Ising chain, with J₁, J₂, J₃, K, L and h

An infinite chain has spins σ = ±1. The energy is the sum over i of w = J₁σᵢ₋₁σᵢ + J₂σᵢ₋₂σᵢ + J₃σᵢ₋₃σᵢ + Kσᵢ₋₃σᵢ₋₂σᵢ₋₁σᵢ + Lσᵢ₋₃σᵢ₋₁σᵢ − hσᵢ. Bound the least energy per site, E₀, over all sequences, for (J₁, J₂, J₃, K, L, h) = (−3, −2, 2, 2, 2, 3), (5, 4, 3, 2, 3, 1) and (−1, 2, 2, 1, 1, 1).

A sequence is a walk v → v′ on 8 states, the last three symbols, and w(x) is the cost of appending x. For any function u, u(v′) − u(v) telescopes, so E₀ ≥ min [w + u(v′) − u(v)] over all steps. Any cycle's mean cost is an upper bound, and the best u reaches the minimum mean cycle.

For (−3, −2, 2, 2, 2, 3), no step is cheaper than appending + to −++, so E₀ ≥ −3 − 2 − 2 − 2 − 2 − 3 = −14. Howard's policy iteration chooses one step p from each state, at first the cheapest. It keeps the best cycle, reroutes the states that miss it, and solves u(v) = w − (cycle mean) + u(v′) along p. The next round takes the steps of least w + u(v′). The table gives each round's p, after rerouting, and its u.

v | w(+) | w(−) | p₁ | u₁ | p₂ | u₂ | p₃ | u₃
+++ | −2 | 2 | + | 0 | − | 0 | − | 0
++− | −4 | 4 | + | −14 | + | −13/2 | + | −13/2
+−+ | −2 | 2 | + | −12 | + | −7 | + | −7
+−− | 4 | −4 | − | −16 | − | −6 | − | −6
−++ | −14 | 14 | + | −12 | + | −19/2 | + | −19/2
−+− | 0 | 0 | + | −10 | − | −3/2 | + | −5/2
−−+ | −6 | 6 | + | −16 | + | −11 | + | −11
−−− | 0 | 0 | + | −14 | + | −13/2 | + | −13/2

Gaps are relative to the full range of the energy per site, from the minimum to the maximum mean cycle, 53/6.
Round 1: repeating (+) gives E₀ ≤ −2. The worst step, +++ → ++−, gives E₀ ≥ 2 − 14 = −12, a gap of 113%.
Round 2: repeating (−+++) gives E₀ ≤ −9/2. The worst step, −+− → +−+, gives E₀ ≥ −7 + 3/2 = −11/2, a gap of 11%.
Round 3: repeating (−+++) gives E₀ ≤ −9/2. Take u = u₃. Then no excess Δ = w + u(v′) − u(v) + 9/2 is negative:

v | u | Δ(+) | Δ(−)
+++ | 0 | 5/2 | 0
++− | −13/2 | 0 | 9
+−+ | −7 | 0 | 11
+−− | −6 | 7/2 | 0
−++ | −19/2 | 0 | 43/2
−+− | −5/2 | 0 | 1
−−+ | −11 | 0 | 19
−−− | −13/2 | 0 | 9/2

Δ vanishes along ++− → +−+ → −++ → +++ → ++−, which repeats (+++−), so E₀ = (−2K − L − h)/2 = −9/2. No other cycle ties. A cheapest fault, …(+++−) ++++− (+++−)…, pays 5/2 on +++ → +++. Now vary J₂ alone. As E₀ is concave, certificates at the crossings and limits (not shown) prove the whole table.

a ground state | E₀ | range
(+) | J₂ | J₂ ≤ −9/2
(+++−) | −9/2 | −9/2 ≤ J₂ ≤ 13/6
(+++−−) | (−16 − 3J₂)/5 | 13/6 ≤ J₂ ≤ 13
(++−−) | 2 − J₂ | J₂ ≥ 13

For (5, 4, 3, 2, 3, 1), no step is cheaper than appending − to +++, so E₀ ≥ −5 − 4 − 3 − 2 − 3 + 1 = −16.

v | w(+) | w(−) | p₁ | u₁ | p₂ | u₂ | p₃ | u₃ | p₄ | u₄
+++ | 16 | −16 | − | −16 | − | 0 | − | 0 | − | 0
++− | −4 | 4 | + | −2 | − | 56/5 | − | 56/5 | + | 76/7
+−+ | 4 | −4 | − | 0 | + | 68/5 | − | 8 | − | 68/7
+−− | −8 | 8 | + | −22 | + | 12/5 | + | 12/5 | + | 24/7
−++ | 0 | 0 | + | −14 | + | 24/5 | + | 24/5 | + | 36/7
−+− | 0 | 0 | + | 2 | − | 36/5 | − | 36/5 | − | 60/7
−−+ | −4 | 4 | + | −16 | + | 28/5 | + | 28/5 | + | 44/7
−−− | −12 | 12 | + | −26 | + | −8/5 | + | −8/5 | + | −4/7

Gaps are relative to the full range, 148/7.
Round 1: repeating (−+) gives E₀ ≤ −2. The worst step, −+− → +−−, gives E₀ ≥ −22 − 2 = −24, a gap of 104%.
Round 2: repeating (−−+++) gives E₀ ≤ −24/5. The worst step, +−+ → −+−, gives E₀ ≥ −4 + 36/5 − 68/5 = −52/5, a gap of 26%.
Round 3: repeating (−−+++) gives E₀ ≤ −24/5. The worst step, ++− → +−+, gives E₀ ≥ −4 + 8 − 56/5 = −36/5, a gap of 11%.
Round 4: repeating (−+−−+++) gives E₀ ≤ −36/7. Take u = u₄. Then no excess Δ = w + u(v′) − u(v) + 36/7 is negative:

v | u | Δ(+) | Δ(−)
+++ | 0 | 148/7 | 0
++− | 76/7 | 0 | 12/7
+−+ | 68/7 | 32/7 | 0
+−− | 24/7 | 0 | 64/7
−++ | 36/7 | 0 | 76/7
−+− | 60/7 | 44/7 | 0
−−+ | 44/7 | 0 | 80/7
−−− | −4/7 | 0 | 120/7

Δ vanishes along +−− → −−+ → −++ → +++ → ++− → +−+ → −+− → +−−, which repeats (+++−+−−), so E₀ = (−J₁ − J₂ − J₃ − K − 7L − h)/7 = −36/7. No other cycle ties. A cheapest fault, …(+++−+−−) +++−− (+++−+−−)…, pays 12/7 on ++− → +−−. Now vary L alone.

a ground state | E₀ | range
(++−−−+−) | (7L − 13)/7 | L ≤ −13/7
(++−−−) | (3L − 13)/5 | −13/7 ≤ L ≤ −11/9
(+++−−−) | −10/3 | −11/9 ≤ L ≤ 5/9
(+++−−) | (−15 − 3L)/5 | 5/9 ≤ L ≤ 15/7
(+++−+−−) | (−15 − 7L)/7 | L ≥ 15/7

For (−1, 2, 2, 1, 1, 1), no step is cheaper than appending + to −−+, so E₀ ≥ −1 − 2 − 2 + 1 − 1 − 1 = −6.

v | w(+) | w(−) | p₁ | u₁ | p₂ | u₂
+++ | 4 | −4 | − | 0 | − | 0
++− | 2 | −2 | − | 4/5 | − | 2/3
+−+ | −2 | 2 | + | 2/5 | + | 2/3
+−− | 0 | 0 | + | −2/5 | − | −2/3
−++ | −4 | 4 | + | −4/5 | + | −2/3
−+− | 2 | −2 | − | 4/5 | − | 2/3
−−+ | −6 | 6 | + | −18/5 | + | −10/3
−−− | −4 | 4 | + | −22/5 | + | −4

Gaps are relative to the full range, 22/3.
Round 1: repeating (−−+++) gives E₀ ≤ −16/5. The worst step, +−− → −−−, gives E₀ ≥ −22/5 + 2/5 = −4, a gap of 11%.
Round 2: repeating (−−−+++) gives E₀ ≤ −10/3. Take u = u₂. Then no excess Δ = w + u(v′) − u(v) + 10/3 is negative:

v | u | Δ(+) | Δ(−)
+++ | 0 | 22/3 | 0
++− | 2/3 | 16/3 | 0
+−+ | 2/3 | 0 | 16/3
+−− | −2/3 | 2/3 | 0
−++ | −2/3 | 0 | 26/3
−+− | 2/3 | 16/3 | 0
−−+ | −10/3 | 0 | 40/3
−−− | −4 | 0 | 22/3

Δ vanishes along −−− → −−+ → −++ → +++ → ++− → +−− → −−−, which repeats (+++−−−), so E₀ = (J₁ − J₂ − 3J₃ − K)/3 = −10/3. No other cycle ties. A cheapest fault, …(+++−−−) +++−−+++−−− (+++−−−)…, pays 2/3 on +−− → −−+. Now vary h ≥ 0 alone.

a ground state | E₀ | range
(+++−−−) | −10/3 | 0 ≤ h ≤ 5/3
(+++−−) | (−15 − h)/5 | 5/3 ≤ h ≤ 5
(+++−) | (−3 − h)/2 | 5 ≤ h ≤ 13
(+) | 5 − h | h ≥ 13